The one-dimensional exponential model of H₄

Four electrons on a continuous line repel by w(r) = exp(−r/3), in atomic units. Fixed nuclei of charges 1, 1, 1 and 1 at x = −3.25, −1.25, 0.25 and 3.25 attract each with v(x) = −exp(−|x + 3.25|/3) − exp(−|x + 1.25|/3) − exp(−|x − 0.25|/3) − exp(−|x − 3.25|/3). E is the lowest singlet, and E′ the lowest triplet. Nuclear repulsion is not included.

Bounds, including those on v, orbital energies and Onsager's cost, are rounded outwards (lower ones down, upper ones up). Gaps and the percentage recovered come from the printed numbers.

Cutting the line at ±14 with Neumann conditions can only lower E, and v ≥ −0.054 outside. With one, two, three or four electrons out there, their repulsion dropped and the rest bounded as below, the energy is at least −4.411 − 0.054 = −4.465, −3.530 − 2 × 0.054 = −3.638, −2.079 − 3 × 0.054 = −2.241 or −4 × 0.054 = −0.216. So a lower bound for |x| < 14 holds on the whole line, up to −4.465.

At the nuclei, v(−3.25) = −1 − exp(−2/3) − exp(−7/6) − exp(−13/6) = −1.939, v(−1.25) = −exp(−2/3) − 1 − exp(−0.5) − exp(−1.5) = −2.343, v(0.25) = −exp(−7/6) − exp(−0.5) − 1 − exp(−1) = −2.286 and v(3.25) = −exp(−13/6) − exp(−1.5) − exp(−1) − 1 = −1.706. Inside the cuts, orbitals 1 to 6 have energies of at least −2.079, −1.699, −1.415, −1.130, −0.814, −0.586. Dropping w gives E ≥ −2 × 2.079 − 2 × 1.699 = −7.556.

Onsager: w is positive definite, so the four electrons with countercharges 0.9, 0.8, 0.9 and 0.9 at −3.25, −1.25, 0.25 and 3.25 have energy ≥ 0, self-terms included. In place of their repulsion, v becomes −0.1 exp(−|x + 3.25|/3) − 0.2 exp(−|x + 1.25|/3) − 0.1 exp(−|x − 0.25|/3) − 0.1 exp(−|x − 3.25|/3), at a cost of ½(4 + 0.9² + 0.8² + 0.9² + 0.9²)w(0) + 0.72w(1.5) + 0.72w(2) + 0.81w(3) + 0.81w(3.5) + 0.72w(4.5) + 0.81w(6.5) ≤ 5.146. The new levels inside the cuts give E ≥ −2 × 0.233 − 2 × 0.113 − 5.146 = −5.838, recovering 64% of w's effect (about 2.68).

A preliminary trial state gives E ≤ −4.87. Bazley's inequality w ≥ P[P(w + c)⁻¹P]⁻¹P − c holds for any projection P and shift c > 0. If P keeps the orbital products with energy under the cutoff −4.87 + 6c, all others stay at or above −4.87, and a finite matrix gives the bound. Projected singly, the pairs in the orbitals (1,1,2,2), even or odd under exchange, would trade means for harmonic means:
pair | number | ⟨w⟩ | 1/⟨1/(w + 0.02)⟩ − 0.02
(1,1) even | 1 | 0.684 | 0.617
(1,2) odd | 3 | 0.544 − 0.107 ≈ 0.437 | 0.379
(1,2) even | 1 | 0.544 + 0.107 ≈ 0.651 | 0.568
(2,2) even | 1 | 0.515 | 0.369
First order is about −7.556 + 0.684 + 3 × 0.437 + 0.651 + 0.515 ≈ −4.395. The cutoff −4.75 keeps 179 singlets and gives −4.886. The best trial state's main configurations in the first eight orbitals have these uncertified weights.
orbitals | energy | in that matrix's lowest state | in the best trial state
(1,1,2,2) | −2 × 2.079 − 2 × 1.699 = −7.556 | 0.3405 | 0.3382
(1,1,2,4) | −2 × 2.079 − 1.699 − 1.130 = −6.987 | 0.2643 | 0.2636
(1,2,2,3) | −2.079 − 2 × 1.699 − 1.415 = −6.892 | 0.1024 | 0.1029
(1,1,2,3) | −2 × 2.079 − 1.699 − 1.415 = −7.272 | 0.0890 | 0.0888
(1,1,3,3) | −2 × 2.079 − 2 × 1.415 = −6.988 | 0.0545 | 0.0542
(1,1,2,6) | −2 × 2.079 − 1.699 − 0.586 = −6.443 | 0.0272 | 0.0271
(1,1,4,4) | −2 × 2.079 − 2 × 1.130 = −6.418 | 0.0248 | 0.0247
all others | – | 0.0973 | 0.1005

Rayleigh–Ritz with walls at ±14 gives upper bounds, and gaps are relative to w's effect, 2.68.
c | cutoff | Neumann states | lower | upper | gap | time
0.02 | −4.75 | 179 | −4.8851 | −4.8791 | 0.22% | 90 ms
0.15 | −3.97 | 461 | −4.8828 | −4.8801 | 0.10% | 0.19 s
0.3 | −3.07 | 1183 | −4.8819 | −4.8803 | 0.060% | 0.76 s
So −4.8819 ≤ E ≤ −4.8803. The trial state has ⟨Σw⟩ ≈ 2.21 and largest natural occupations 1.964, 1.731, 0.265, 0.033, with 1.0533, 0.9105, 0.9648 and 1.0714 electrons nearest to x = −3.25, −1.25, 0.25 and 3.25.

The same method encloses the other state.
state | bound without w (inside the cuts) | main orbitals and weight | lower | upper | minus E
lowest triplet | −7.272 | (1,1,2,3), 51% | −4.8195 | −4.8180 | [0.0608, 0.0639]

Moving the four nuclei gives:
spacings | nuclear repulsion | that plus E | E′ − E
1, 0.5, 2 | 3.4290 | [−2.4799, −2.4764] | [0.1661, 0.1729]
1.5, 1, 2.5 | 2.6925 | [−2.6822, −2.6794] | [0.1095, 0.1150]
2, 1.5, 3 | 2.13692 | [−2.7450, −2.7433] | [0.0608, 0.0639]
2.5, 2, 3.5 | 1.7119 | [−2.7508, −2.7488] | [0.0287, 0.0335]
3.5, 3, 4.5 | 1.1246 | [−2.7114, −2.7102] | [0.0050, 0.0083]
So along this path the total has a local minimum between (2, 1.5, 3) and (3.5, 3, 4.5).